Bounding H² instead of H: five Pauli strings on four qubits

Each site has a spin ½ with Pauli matrices X, Y, Z, and a string is a product of these. Enclose the lowest eigenvalue E₀ of
  (a) H = Z₂ + 2Z₁X₄ − 2Z₁Z₄ − Z₂Z₃ − 2X₁X₃Z₄
  (b) H = −2Z₂ + 4Z₁X₄ + Z₁Z₄ − 3Z₂Z₃ − 2X₁X₃Z₄
  (c) H = −2Z₂ − 3Z₁X₄ + 3Z₁Z₄ − 3Z₂Z₃ + 3X₁X₃Z₄

Bounds are rounded outwards (lower ones down, upper ones up). Percentages come from the rounded numbers as printed.

(a) A sum Σ aP of mutually anticommuting strings squares to Σ a², so it is at least −√(Σ a²). Splitting the terms into such groups,
  −Z₂Z₃ − 2X₁X₃Z₄ ≥ −√(1 + 4) = −√5
  2Z₁X₄ − 2Z₁Z₄ ≥ −√(4 + 4) = −2√2
  Z₂ ≥ −1
and E₀ ≥ −1 − 2√2 − √5 ≥ −6.0645.

In H², only commuting pairs leave cross terms:
  2(Z₂)(2Z₁X₄) = 4Z₁Z₂X₄
  2(Z₂)(−2Z₁Z₄) = −4Z₁Z₂Z₄
  2(Z₂)(−Z₂Z₃) = −2Z₃
  2(Z₂)(−2X₁X₃Z₄) = −4X₁Z₂X₃Z₄
  2(2Z₁X₄)(−Z₂Z₃) = −4Z₁Z₂Z₃X₄
  2(2Z₁X₄)(−2X₁X₃Z₄) = −8Y₁X₃Y₄
  2(−2Z₁Z₄)(−Z₂Z₃) = 4Z₁Z₂Z₃Z₄
So H² = 14 + 4Z₁Z₂X₄ − 4Z₁Z₂Z₄ − 2Z₃ − 4X₁Z₂X₃Z₄ − 4Z₁Z₂Z₃X₄ − 8Y₁X₃Y₄ + 4Z₁Z₂Z₃Z₄.

Grouping again,
  −2Z₃ − 4X₁Z₂X₃Z₄ ≤ √(4 + 16) = 2√5
  4Z₁Z₂X₄ − 4Z₁Z₂Z₄ ≤ √(16 + 16) = 4√2
  −4Z₁Z₂Z₃X₄ + 4Z₁Z₂Z₃Z₄ − 8Y₁X₃Y₄ ≤ √(16 + 16 + 64) = 4√6
Thus H² ≤ 14 + 4√2 + 2√5 + 4√6 and E₀ ≥ −5.8247.

For an upper bound, take these blocks side by side (unnormalized, with Z = 1 on ↑):
  3|↑↑↑⟩ − 2|↑↑↓⟩ + 3|↓↓↑⟩ + 6|↓↓↓⟩ on sites 1, 3 and 4, with ⟨Z₃⟩ = −16/29, ⟨Z₁X₄⟩ = −24/29, ⟨Z₁Z₄⟩ = 16/29, ⟨X₁X₃Z₄⟩ = 21/29
  |↓⟩ on site 2, with ⟨Z₂⟩ = −1
A term's mean is the product of its parts' means in the blocks. This gives ⟨H⟩ = −1 + 2·(−24/29) − 2·(16/29) − (−1)·(−16/29) − 2·(21/29) = −167/29 ≤ −5.7586.

Hence −5.8247 ≤ E₀ ≤ −5.7586, a gap of 1.1% of the trial energy's depth below the spectrum's mean (at 0). Numerically (uncertified) E₀ ≈ −5.7747, so the lower bound has 76% of the slack.

(b) Grouping the terms,
  −3Z₂Z₃ − 2X₁X₃Z₄ ≥ −√(9 + 4) = −√13
  4Z₁X₄ + Z₁Z₄ ≥ −√(16 + 1) = −√17
  −2Z₂ ≥ −2
and E₀ ≥ −2 − √13 − √17 ≥ −9.7287.

The cross terms are
  2(−2Z₂)(4Z₁X₄) = −16Z₁Z₂X₄
  2(−2Z₂)(Z₁Z₄) = −4Z₁Z₂Z₄
  2(−2Z₂)(−3Z₂Z₃) = 12Z₃
  2(−2Z₂)(−2X₁X₃Z₄) = 8X₁Z₂X₃Z₄
  2(4Z₁X₄)(−3Z₂Z₃) = −24Z₁Z₂Z₃X₄
  2(4Z₁X₄)(−2X₁X₃Z₄) = −16Y₁X₃Y₄
  2(Z₁Z₄)(−3Z₂Z₃) = −6Z₁Z₂Z₃Z₄
So H² = 34 − 16Z₁Z₂X₄ − 4Z₁Z₂Z₄ + 12Z₃ + 8X₁Z₂X₃Z₄ − 24Z₁Z₂Z₃X₄ − 16Y₁X₃Y₄ − 6Z₁Z₂Z₃Z₄.

Grouping again,
  12Z₃ + 8X₁Z₂X₃Z₄ ≤ √(144 + 64) = 4√13
  −16Z₁Z₂X₄ − 4Z₁Z₂Z₄ ≤ √(256 + 16) = 4√17
  −24Z₁Z₂Z₃X₄ − 6Z₁Z₂Z₃Z₄ − 16Y₁X₃Y₄ ≤ √(576 + 36 + 256) = 2√217
Thus H² ≤ 34 + 4√13 + 4√17 + 2√217 and E₀ ≥ −9.7148.

For an upper bound, take these blocks side by side:
  4|↑↑⟩ − 5|↑↓⟩ + 5|↓↑⟩ + 4|↓↓⟩ on sites 1 and 4, with ⟨X₁Z₄⟩ = 40/41, ⟨Z₁X₄⟩ = −40/41, ⟨Z₁Z₄⟩ = −9/41
  3|↑↑⟩ + |↑↓⟩ on sites 2 and 3, with ⟨Z₂⟩ = 1, ⟨X₃⟩ = 3/5, ⟨Z₂Z₃⟩ = 4/5
This gives ⟨H⟩ = −2 + 4·(−40/41) − 9/41 − 3·(4/5) − 2·(40/41)·(3/5) = −1987/205 ≤ −9.6926.

Hence −9.7148 ≤ E₀ ≤ −9.6926, a gap of 0.23% of the trial energy's depth below the spectrum's mean (at 0). Numerically E₀ ≈ −9.7112, so the upper bound has 84% of the slack.

(c) Grouping the terms,
  −3Z₂Z₃ + 3X₁X₃Z₄ ≥ −√(9 + 9) = −3√2
  −3Z₁X₄ + 3Z₁Z₄ ≥ −√(9 + 9) = −3√2
  −2Z₂ ≥ −2
and E₀ ≥ −2 − 6√2 ≥ −10.4853.

The cross terms are
  2(−2Z₂)(−3Z₁X₄) = 12Z₁Z₂X₄
  2(−2Z₂)(3Z₁Z₄) = −12Z₁Z₂Z₄
  2(−2Z₂)(−3Z₂Z₃) = 12Z₃
  2(−2Z₂)(3X₁X₃Z₄) = −12X₁Z₂X₃Z₄
  2(−3Z₁X₄)(−3Z₂Z₃) = 18Z₁Z₂Z₃X₄
  2(−3Z₁X₄)(3X₁X₃Z₄) = −18Y₁X₃Y₄
  2(3Z₁Z₄)(−3Z₂Z₃) = −18Z₁Z₂Z₃Z₄
So H² = 40 + 12Z₁Z₂X₄ − 12Z₁Z₂Z₄ + 12Z₃ − 12X₁Z₂X₃Z₄ + 18Z₁Z₂Z₃X₄ − 18Y₁X₃Y₄ − 18Z₁Z₂Z₃Z₄.

Grouping again,
  12Z₃ − 12X₁Z₂X₃Z₄ ≤ √(144 + 144) = 12√2
  12Z₁Z₂X₄ − 12Z₁Z₂Z₄ ≤ √(144 + 144) = 12√2
  18Z₁Z₂Z₃X₄ − 18Z₁Z₂Z₃Z₄ − 18Y₁X₃Y₄ ≤ √(324 + 324 + 324) = 18√3
Thus H² ≤ 40 + 24√2 + 18√3 and E₀ ≥ −10.2528.

For an upper bound, take these blocks side by side:
  3|↑↑↑⟩ + 7|↑↑↓⟩ + 2|↓↑↑⟩ − |↓↑↓⟩ − 2|↓↓↑⟩ + 2|↓↓↓⟩ on sites 1, 3 and 4, with ⟨Z₃⟩ = 55/71, ⟨Z₁X₄⟩ = 54/71, ⟨Z₁Z₄⟩ = −43/71, ⟨X₁X₃Z₄⟩ = −40/71
  |↑⟩ on site 2, with ⟨Z₂⟩ = 1
This gives ⟨H⟩ = −2 − 3·(54/71) + 3·(−43/71) − 3·(55/71) + 3·(−40/71) = −718/71 ≤ −10.1126.

Hence −10.2528 ≤ E₀ ≤ −10.1126, a gap of 1.4% of the trial energy's depth below the spectrum's mean (at 0). Numerically E₀ ≈ −10.1962, so the upper bound has 60% of the slack.